Young-diagram inequalities for an SU(4) strip with three sites, two pentagons and one hexagon per cell

For each n ∈ ℤ, the sites aₙ, bₙ and cₙ have four states (colours), P swaps two sites, and

H = Σₙ [P(aₙ, bₙ) + P(aₙ, cₙ) + P(aₙ, bₙ₊₁) + P(bₙ, cₙ₊₁) + P(cₙ, aₙ₊₂)].

Bound the ground-state energy per cell, e, in exact rationals.

Bounds are rounded outwards (lower ones down, upper ones up), but values after ≈ are rounded to the nearest. The gap and percentages come from the printed bounds.

Averaged over n, let x = ⟨P(aₙ, bₙ)⟩, y = ⟨P(aₙ, cₙ)⟩, z = ⟨P(aₙ, bₙ₊₁)⟩, u = ⟨P(bₙ, cₙ₊₁)⟩ and v = ⟨P(cₙ, aₙ₊₂)⟩, so that e = x + y + z + u + v. A block here is two groups of sites, with one coupling inside each and one between them. The sum P(A) of all swaps in a group equals Σ(column − row) over the boxes of its Young diagram, which has at most four rows and is written by row lengths. The swaps across are P(A; B) = P(A ∪ B) − P(A) − P(B), and α⊗β → γ gives the diagrams of A, B and A ∪ B. A block's lowest level is a linear inequality on the means, and a linear program combines these.

Single bonds give x ≥ −1, y ≥ −1, z ≥ −1, u ≥ −1 and v ≥ −1, so e ≥ −1 − 1 − 1 − 1 − 1 = −5. Such blocks of three or four gain nothing in x, y, z, u and v alone.

Blocks of five sites:
- P(c₁, b₃, c₃, b₄; a₃) is least for [211]⊗[1] → [2111], at −5 + 2 = −3, so x + y + z + v ≥ −3 (the last optimum had −4).
Then e = (x + y + z + v) + u ≥ −3 − 1 = −4. An optimal point is x = −1, y = −1, z = −1, u = −1, v = 0. Such blocks of six gain nothing in x, y, z, u and v alone.

Bring in the uncoupled p = ⟨P(bₙ, aₙ₊₁)⟩, q = ⟨P(aₙ, aₙ₊₁)⟩, r = ⟨P(aₙ, cₙ₊₁)⟩ and t = ⟨P(aₙ, cₙ₊₂)⟩, which must cancel in the end:
- P(c₁, b₂, b₃, c₃, b₄; a₃) is least for [221]⊗[1] → [2211], at −5 + 2 = −3, tied with [311]⊗[1] → [3111], so x + y + z + v + p ≥ −3.
- P(c₁, a₂, b₃, c₃, b₄; a₃) is least for [221]⊗[1] → [2211], at −5 + 2 = −3, tied with [311]⊗[1] → [3111], so x + y + z + v + q ≥ −3.
- P(b₁, c₁, b₂, c₂, c₃; a₁) is least for [221]⊗[1] → [2211], at −5 + 2 = −3, tied with [311]⊗[1] → [3111], so x + y + z + r + t ≥ −3.
- 3P(a₁, a₂, c₃; b₂) − P(a₁, a₂, c₃) is least for [111]⊗[1] → [1111], at 3(−6 + 3) − (−3) = −6, tied with [21]⊗[1] → [211] and [3]⊗[1] → [31], so 3x + 3z + 3u − q − r − t ≥ −6.
- 2P(b₁, a₂; c₂) − P(b₁, a₂) is least for [11]⊗[1] → [111], at 2(−3 + 1) − (−1) = −3, tied with [2]⊗[1] → [21], so 2y + 2u − p ≥ −3.
Then e = (3/13)(x + y + z + v + p) + (2/13)(x + y + z + v + q) + (2/13)(x + y + z + r + t) + (2/13)(3x + 3z + 3u − q − r − t) + (3/13)(2y + 2u − p) + (1/13)u + (8/13)v ≥ −9/13 − 6/13 − 6/13 − 12/13 − 9/13 − 1/13 − 8/13 = −51/13 ≈ −3.9231. An optimal point is x = −23/39, y = −7/13, z = −31/39, u = −1, v = −1, p = −1/13, q = −1/13, r = −7/39, t = −35/39.

All two-group blocks of up to six among nine consecutive sites (ordered a₁, b₁, c₁, a₂, …), with 24 unknowns, give e ≥ −3.7930 from 21 inequalities, a separate certificate that is not printed. The uncoupled p, q, r and t were picked with hindsight, by trying subsets of the means in this program's certificate.

From above, take products of antisymmetrized blocks. A swap is −1 inside one, and between blocks its mean is the chance of equal colours. Periods of 1, 2, 3 and 4 cells were searched.
- Single sites, repeated every cell: give colour 1 to a₁, colour 2 to b₁ and colour 3 to c₁. Then x = 0, y = 0, z = 0, u = 0 and v = 0, so e ≤ 0.
- Pairs, repeated every four cells: antisymmetrize a₁b₁ in colours {1, 2}, b₂c₃ in colours {3, 4}, c₂a₄ in colours {3, 4}, a₃b₄ in colours {1, 2} and c₄a₆ in colours {1, 2}; give colour 3 to c₁, b₃. Then x = (−1 + 3×0)/4 = −1/4, y = 0, z = (3×0 − 1)/4 = −1/4, u = (3×0 − 1)/4 = −1/4 and v = (2×0 − 2×1)/4 = −1/2, so e ≤ −5/4 = −1.25.
- Up to four sites, repeated every four cells: antisymmetrize a₁b₁c₁c₂ in a singlet, a₂b₂a₃c₃ in a singlet and b₃a₄b₄c₄ in a singlet. Then x = (−3×1 + 1/4)/4 = −11/16, y = (−3×1 + 1/4)/4 = −11/16, z = 1/4, u = (−3×1 + 1/4)/4 = −11/16 and v = 1/4, so e ≤ −25/16 = −1.5625.

Numerically, weighted clusters of 8 sites certify e ≥ −3.926 (0.5 s for the best cluster tried), and a matrix-product state of bond dimension 32 certifies e ≤ −2.184 (23 s). The gap between the rational bounds −3.7930 (from all two-group blocks) and −25/16 is 2.23, about 65% of the best upper bound's depth below the infinite-temperature energy of 1.25.

The matrix-product state has x = −0.590, y = −0.265, z = −0.392, u = −0.419, v = −0.519, p = 0.520, q = 0.178, r = −0.006 and t = 0.197 (uncertified).

With coupling J on the v bonds, e = x + y + z + u + Jv. Leaving out the uncoupled pairs, the inequalities above give:

J | optimal x, y, z, u, v | e ≥
0 to 1 | −1, −1, −1, −1, 0 | −4
1 to 4 | −1, −1, 0, −1, −1 | −3 − J